Stability against breakup of a negative biexciton with hole mass 10 and electron masses 3, 3 and 1 in a plane

Five point charges move in a continuous plane, with H = Σ pᵢ²/2mᵢ + Σᵢ<ⱼ qᵢqⱼ/rᵢⱼ and ħ = 1. Particles 1 to 5 have charges +1, +1, −1, −1, −1 and masses 10, 10, 3, 3, 1. E is the bottom of the spectrum, at zero total momentum, with identical particles symmetric in space. Labels such as 13 name groups of particles. Is there a bound state, and by how much?

All bounds are rounded outwards (lower ones down, upper ones up). Percentages come from the printed numbers and, except the first trial function's, are rounded down.

By the HVZ theorem the continuum starts at the lowest breakup into two fragments. A trial energy proves binding only against lower bounds on those. A fragment with no attraction counts as 0, and a pair with attraction −g/r and ν = 1/mᵢ + 1/mⱼ has −2g²/ν. Triples are bounded below by a verified local energy (Barta) or by their pairs, and quadruples by a splitting into triples. Upper bounds come from Gaussians or from their own breakups. Rounded outwards:
13, 14, 23, 24: g = 1, ν = 13/30, energy [−4.6154, −4.6153]
15, 25: g = 1, ν = 1.1, energy [−1.8182, −1.8181]
123, 124: [−5.3774, −5.3460], at least 15% below its pair 13
125: [−2.2270, −2.2099], at least 21% below its pair 15
134, 234: [−5.1806, −5.1405], at least 11% below its pair 13
135, 145, 235, 245: [−4.6232, −4.6153], not shown to be below its pair 13
1234: [−12.2972, −10.3133]
1235, 1245: [−8.5013, −7.2813]
1345, 2345: [−5.5740, −5.1405]

The breakups, up to symmetry, are:
fragments | their charges | energy
1234 + 5 | 0, −1 | [−12.2972, −10.3133]
135 + 24 | −1, 0 | [−9.2386, −9.2306]
1235 + 4 | 0, −1 | [−8.5013, −7.2813]
134 + 25 | −1, 0 | [−6.9988, −6.9586]
123 + 45 | +1, −2 | [−5.3774, −5.3460]
1345 + 2 | −2, +1 | [−5.5740, −5.1405]
125 + 34 | +1, −2 | [−2.2270, −2.2099]
345 + 12 | −3, +2 | 0
The lowest is 1234 + 5.

A first trial function is exp(−Σ aᵢⱼrᵢⱼ²), with a₁₃ = a₁₄ = a₂₃ = a₂₄ = 3.6, a₁₅ = a₂₅ = 0.0087 and the rest zero. Its kinetic energy is Σaν ≈ (4 × 3.6 × 13/30 + 2 × 0.0087 × 1.1) ≈ 6.26. Each ⟨1/r⟩ is √(2π/Ω), where Ω is the pair's resistance in a network of conductances aᵢⱼ: Ω₁₂ = 0.2774, Ω₁₃ = Ω₁₄ = Ω₂₃ = Ω₂₄ = 0.2082, Ω₁₅ = Ω₂₅ = 57.54, Ω₃₄ = 0.2778, Ω₃₅ = Ω₄₅ = 57.61. The potential energy is 4.759 − 4 × 5.494 − 2 × 0.3304 + 4.756 + 2 × 0.3302 ≈ −12.46. The total, about −6.20, is 50% short of −12.2972.

Sums of such Gaussians, symmetrized and with every aᵢⱼ locally optimized as a random search adds terms, under a growing cap on their widths, give in ball arithmetic the upper bounds U. Margins are relative, and rounded down.
Gaussians | U | margin below −12.2972 | below −10.3133 (no proof) | seconds
1 | −8.40 | −31.7% | −18.6% | 0.06
4 | −9.93 | −19.3% | −3.72% | 0.2
12 | −10.25 | −16.7% | −0.614% | 0.8
35 | −10.3064 | −16.2% | −0.0670% | 1.7
100 | −10.3141 | −16.2% | 0.00775% | 5.3
300 | −10.3171 | −16.2% | 0.0368% | 36

The best U is 0.0038 below the fragments' own upper bound, but two upper bounds prove nothing. Binding stays unproved until 1234 + 5 can be shown to lie above −10.3171. A separate splitting of H into triples gives E ≥ −14.375, so the binding energy is at most 4.07.

In the last trial state (⟨1/r⟩ is rounded so as to raise the energy, and ⟨r⟩ is uncertified):
pairs | qᵢqⱼ | ⟨1/r⟩ | ⟨r⟩ | ⟨r⟩ of the pair alone
12 | +1 | 4.2348 | 0.337 | –
13, 14, 23, 24 | −1 | 7.2276 | 0.282 | 0.217
15, 25 | −1 | 0.40696 | 6.90 | 0.550
34 | +1 | 4.1008 | 0.384 | –
35, 45 | +1 | 0.37736 | 6.91 | –